Bounds on the charge dispersion of a superconducting island with Josephson energy cos φ + 2 cos 3φ − 2 cos 4φ

A superconducting island has H = 4(n − g)² + V in units of its charging energy e²/2C, with V = cos φ + 2 cos 3φ − 2 cos 4φ. The phase φ has period 2π, and n = −i d/dφ counts Cooper pairs, with no cut-off. The offset charge is g. Bound the charge dispersion, Δ, which is the ground energy at g = ½ minus that at g = 0.

Bounds, including derived ones, are rounded outwards (lower ones down, upper ones up). The relative width of Δ's interval comes from the printed numbers.

Gauging g away makes ψ periodic at g = 0 and antiperiodic at g = ½. Let E₀ be the lowest periodic level, and E₊ and E₋ the lowest even and odd antiperiodic ones, so that Δ = min(E₊, E₋) − E₀. In z = cos φ, V = −16z⁴ + 8z³ + 16z² − 5z − 2. Each of these states has the sign of a known function G, so μₜ = ∫zᵗ Gψ dφ are moments of a positive measure (Handy and Bessis). Write (H − E)Gh = GR, with primes for d/dz. Then ∫GRψ = 0 for h = zᵗ is their recursion, and their Hankel minors are nonnegative.
For E₀, with G = 1 and μ₀ = 1:
  R = (4z² − 4)h″ + 4zh′ + (−16z⁴ + 8z³ + 16z² − 5z − 2 − E)h
  −16μₜ₊₄ + 8μₜ₊₃ + 16μₜ₊₂ − 5μₜ₊₁ + [2(2t² − 1) − E]μₜ − 4t(t − 1)μₜ₋₂ = 0
  μ₄ = (−2 − E − 5μ₁ + 16μ₂ + 8μ₃)/16
  μ₅ = (−2 − E − μ₁ − 2Eμ₁ + 6μ₂ + 40μ₃)/32
  μ₆ = (−42 − 5E − 21μ₁ − 2Eμ₁ + 126μ₂ − 4Eμ₂ + 52μ₃)/64
  μ₂μ₄ − μ₃² = (−2μ₂ − Eμ₂ − 5μ₁μ₂ + 16μ₂² + 8μ₂μ₃ − 16μ₃²)/16 ≥ 0
For E₊, with G = cos(φ/2) and μ₀ = 1:
  R = (4z² − 4)h″ + (8z − 4)h′ + (−16z⁴ + 8z³ + 16z² − 5z − 1 − E)h
  −16μₜ₊₄ + 8μₜ₊₃ + 16μₜ₊₂ − 5μₜ₊₁ + [(4t² + 4t − 1) − E]μₜ − 4tμₜ₋₁ − 4t(t − 1)μₜ₋₂ = 0
  μ₄ = (−1 − E − 5μ₁ + 16μ₂ + 8μ₃)/16
  μ₅ = (−9 − E + 9μ₁ − 2Eμ₁ + 6μ₂ + 40μ₃)/32
  μ₆ = (−45 − 5E − 43μ₁ − 2Eμ₁ + 162μ₂ − 4Eμ₂ + 52μ₃)/64
  μ₂μ₄ − μ₃² = (−μ₂ − Eμ₂ − 5μ₁μ₂ + 16μ₂² + 8μ₂μ₃ − 16μ₃²)/16 ≥ 0
For E₋, with G = sin(φ/2) and μ₀ = 1:
  R = (4z² − 4)h″ + (8z + 4)h′ + (−16z⁴ + 8z³ + 16z² − 5z − 1 − E)h
  −16μₜ₊₄ + 8μₜ₊₃ + 16μₜ₊₂ − 5μₜ₊₁ + [(4t² + 4t − 1) − E]μₜ + 4tμₜ₋₁ − 4t(t − 1)μₜ₋₂ = 0
  μ₄ = (−1 − E − 5μ₁ + 16μ₂ + 8μ₃)/16
  μ₅ = (7 − E + 9μ₁ − 2Eμ₁ + 6μ₂ + 40μ₃)/32
  μ₆ = (−29 − 5E + 21μ₁ − 2Eμ₁ + 162μ₂ − 4Eμ₂ + 52μ₃)/64
  μ₂μ₄ − μ₃² = (−μ₂ − Eμ₂ − 5μ₁μ₂ + 16μ₂² + 8μ₂μ₃ − 16μ₃²)/16 ≥ 0

An h with R > 0 contradicts this, and so excludes E. For G = 1 and E = −0.4,
  h = z⁶ − 40z⁵ + 200z⁴ − 130z³ − 160z² − 72z + 710
  h′ = 6z⁵ − 200z⁴ + 800z³ − 390z² − 320z − 72
  h″ = 30z⁴ − 800z³ + 2400z² − 780z − 320
  R = −16z¹⁰ + 648z⁹ − 3504z⁸ + 3035z⁷ + 5062.4z⁶ − 7144z⁵ − 1486z⁴ + 4056z³ − 184z² − 602.8z + 144
R is positive for −1 < z < 1. As h > 0 too, the local energy E + R/h exceeds E, and E₀ > −0.4 (Barta).
For G = 1 and E = −0.1,
  h = −z⁶ + 30z⁵ − 200z⁴ + 140z³ + 165z² + 53z − 715
  h′ = −6z⁵ + 150z⁴ − 800z³ + 420z² + 330z + 53
  h″ = −30z⁴ + 600z³ − 2400z² + 840z + 330
  R = 16z¹⁰ − 488z⁹ + 3424z⁸ − 3355z⁷ − 5012.1z⁶ + 6655z⁵ + 1504z⁴ − 3323z³ + 221.5z² + 326.3z + 38.5
R is positive for −1 < z < 1, with minimum 5.8 at z ≈ −0.160. Here h < 0, so the local energy E + R/h is below E, and E₀ < −0.1.
For G = sin(φ/2) and E = 0.22,
  h = z⁶ + 4z⁴ − 5z³ − 2.8z² + 1.5z + 22.5
  h′ = 6z⁵ + 16z³ − 15z² − 5.6z + 1.5
  h″ = 30z⁴ + 48z² − 30z − 5.6
  R = −16z¹⁰ + 8z⁹ − 48z⁸ + 107z⁷ + 235.58z⁶ − 122.4z⁵ − 172.68z⁴ + 48.1z³ + 36.716z² − 4.73z + 0.95
R is positive for −1 < z < 1, with minimum 0.21 at z ≈ −0.686. Also h > 0, so E₋ > 0.22.
For G = sin(φ/2) and E = 0.43,
  h = −z⁶ + z⁵ − 10z⁴ + 12z³ + 7.5z² − 3z − 53
  h′ = −6z⁵ + 5z⁴ − 40z³ + 36z² + 15z − 3
  h″ = −30z⁴ + 20z³ − 120z² + 72z + 15
  R = 16z¹⁰ − 24z⁹ + 152z⁸ − 251z⁷ − 355.57z⁶ + 444.57z⁵ + 238.3z⁴ − 190.66z³ − 39.725z² + 17.29z + 3.79
R is positive for −1 < z < 1, with minimum 0.15 at z ≈ −0.888. Here h < 0, so the local energy E + R/h is below E, and E₋ < 0.43.
Together these prove 0.32 < E₋ − E₀ < 0.83. The table has the best bounds found as more moments are used, each with an exactly checked h. Diagonalization guides the search for E.

moments up to | E₀ | E₊ | E₋ | Δ | seconds
z⁴ | [−5.1, 3.0] | [−4.1, 4.0] | [−4.1, 4.0] | ≤ 9.1 | 0.1
z⁶ | [−3.4, 2.5] | [−0.5, 2.8] | [−2.6, 3.8] | ≤ 6.2 | 0.1
z⁸ | [−0.58, 0.06] | [1.33, 1.49] | [0.09, 0.54] | [0.03, 1.12] | 0.1
z¹⁰ | [−0.34, −0.13] | [1.392, 1.426] | [0.25, 0.40] | [0.38, 0.74] | 0.2
z¹² | [−0.2389, −0.2307] | [1.41143, 1.41209] | [0.3165, 0.3215] | [0.5472, 0.5604] | 0.2
z¹⁶ | [−0.234809, −0.234777] | [1.4117544, 1.4117558] | [0.318917, 0.318936] | [0.553694, 0.553745] | 0.3

The last interval for Δ has a width of 9.2×10⁻⁵ times its midpoint. At g = ½ the ground state is odd about φ = 0 in this gauge, and the first excitation energy lies in [1.0928184, 1.0928388].

The same method gives Δ as the capacitance is scaled, with V and the unit of energy kept.

factor | Δ
0.5 | [1.5236, 1.5249]
1 | [0.553694, 0.553745]
2 | [0.1243685, 0.1243700]
3 | [0.0304053, 0.0304122]